Is there a gap in a qubit chain with the moves 001 ↔ 010 and 011 ↔ 110?

Each site of an infinite chain has the states |0⟩, |1⟩, and H = Σhᵢ, where hᵢ acts on 3 consecutive sites as 3P₁ + 2P₂ + P₃, with orthogonal projectors on
P₁: |001⟩ − 2|010⟩
P₂: |011⟩ − |110⟩
P₃: the span of |101⟩, |111⟩
Bound Δ, the infimum of the positive spectrum over all finite defects and domain walls between zero-energy states.

All bounds are rounded outwards (lower ones down, upper ones up). The percentage width comes from the printed bounds, as does the percentage after “at least”, which is rounded down.

The moves conserve the count N(1). Up to period 3, the repeating pattern on which no term acts is 0.

Upper bounds. H maps a finite defect in such patterns only to other shapes and positions of it, and any positive level among these is at least Δ (z is the Bloch phase per step, tried at ±1). A search of hundreds of defects for low levels gave these examples:
- …000 1 000… only hops, in steps of 1. On it 5H = 15 − 6z − 6z⁻¹. At z = 1 this is 3/5.
- …000 11 000… reaches more than 1000 shapes. Keeping 3, 10, 40, 200, 1000 of them, always adding the narrowest neighbour (widths up to 4, 11, 41, 201, 1001), and minimizing ⟨H²⟩/⟨H⟩, which ignores zero modes, gives Δ ≤ 0.452, 0.2993, 0.2993, 0.2993, 0.2993, the last at z = 1.

On 4 sites, h₁+h₂ splits the strings on which it acts into connected classes:
0001 0010 0100: [[3,−6,0], [−6,15,−6], [0,−6,12]]/5, eigenvalues 0, 9/5, 21/5
0011 0101 0110 1100: [[8,−6,−5,0], [−6,17,0,0], [−5,0,10,−5], [0,0,−5,5]]/5, characteristic polynomial (x − 1)(5x³ − 35x² + 60x − 3), eigenvalues 0.0515, 1, 2.82, 4.13
0111 1101 (and 1 more with this spectrum): [[2,−1], [−1,2]], eigenvalues 1, 3
1001 1010: [[3,−6], [−6,17]]/5, characteristic polynomial 5x² − 20x + 3, eigenvalues (10 − √85)/5, (10 + √85)/5
1111: 2

On 5 sites, h₁+h₂+h₃ has these lowest classes:
00001 00010 00100 01000: [[3,−6,0,0], [−6,15,−6,0], [0,−6,15,−6], [0,0,−6,12]]/5, characteristic polynomial x(x − 3)(25x² − 150x + 153), eigenvalues 0, (15 − 6√2)/5, 3, (15 + 6√2)/5
00011 00101 00110 01001 01010 01100 11000: [[8,−6,−5,0,0,0,0], [−6,20,0,−6,0,0,0], [−5,0,13,0,−6,−5,0], [0,−6,0,15,−6,0,0], [0,0,−6,−6,29,0,0], [0,0,−5,0,0,10,−5], [0,0,0,0,0,−5,5]]/5, eigenvalues 0.0894, 0.612, 1.98, 2.25, …
00111 01011 01101 01110 11001 11010: [[13,−6,−5,0,0,0], [−6,22,0,−5,0,0], [−5,0,15,0,−5,0], [0,−5,0,15,0,−5], [0,0,−5,0,8,−6], [0,0,0,−5,−6,22]]/5, characteristic polynomial 5x⁶ − 95x⁵ + 703x⁴ − 2554x³ + 4707x² − 4050x + 1188, eigenvalues 0.576, 1.68, 2.26, 3.89, …
10001 10010 10100: [[3,−6,0], [−6,15,−6], [0,−6,17]]/5, characteristic polynomial 25x³ − 175x² + 279x − 9, eigenvalues 0.0329, 2.39, 4.58
10011 10101 10110 11100: [[8,−6,−5,0], [−6,22,0,0], [−5,0,15,−5], [0,0,−5,10]]/5, characteristic polynomial 5x⁴ − 55x³ + 198x² − 258x + 96, eigenvalues 0.617, 1.67, 3.78, 4.93

Lower bounds. Let εₘ be the least nonzero level of m consecutive terms with open ends. Terms more than 2 apart commute, so their products are ≥ 0, and ‖h‖ ≤ 3. Squaring the block and adding its translates, as Knabe did, then gives Δ ≥ (mεₘ − 2² × 3)/(m − 2), which no length below makes positive. More flexibly, a semidefinite program makes Σᵢⱼhᵢhⱼ/(m − |i − j|) − γΣhᵢ/m + Y⊗1 − 1⊗Y ≥ 0 on the block, where Y acts on the excited states of m − 1 terms, within each class of strings that they connect. Over all translates Y cancels and only distant products are missing, so H² ≥ γH and Δ ≥ γ.
m | largest matrix | εₘ ≥ | in the class of | unknowns in Y | γ | seconds
3 | 7 | 0.0329 | 10001 | 23 | 0.117 | 0.06
4 | 13 | 0.00775 | 100001 | 81 | 0.254 | 0.08
5 | 24 | 0.00190 | 1000001 | 284 | 0.275 | 0.1
6 | 46 | 0.000472 | 10000001 | 1016 | 0.287 | 0.6
7 | 86 | 0.000117 | 100000001 | 3715 | 0.2938 | 14
8 | 166 | 0.00002 | 1000000001 | – | not run | 0.09
9 | 314 | 0.000007 | 10000000001 | – | not run | 0.5

What mattered at m = 6. Each version of that inequality is limited by a worst block state (uncertified), whose products at distance 0, 1, … add up to about the best γ, in units of its energy. With Y = 0 it has 14, 19, 20, 19, 13, 15% of its energy on successive terms, whereas Y forces equal shares.
version | % of its energy in the leading parts of h | products by distance | γ
Y = 0 | P₁: 66, P₃: 29, P₂: 5 | 2.363, −0.909, −2.133, 0.001, 0.0001, ≈0 | none
no products beyond distance 2 | P₁: 77, P₃: 23 | 2.539, −0.540, −1.727 | 0.272
full | P₁: 78, P₃: 22 | 2.568, −0.537, −1.747, 0.002, 0.001, 0.002 | 0.287

So 0.2938 ≤ Δ ≤ 0.2993, a width of 1.8% of the upper bound. The level ε₉ ≤ 0.000008, with 64, 27, 7, 2, <1, <1, ≈0, ≈0, ≈0% of its energy on successive terms, lies at least 99% below Δ: the ends put it inside the bulk gap.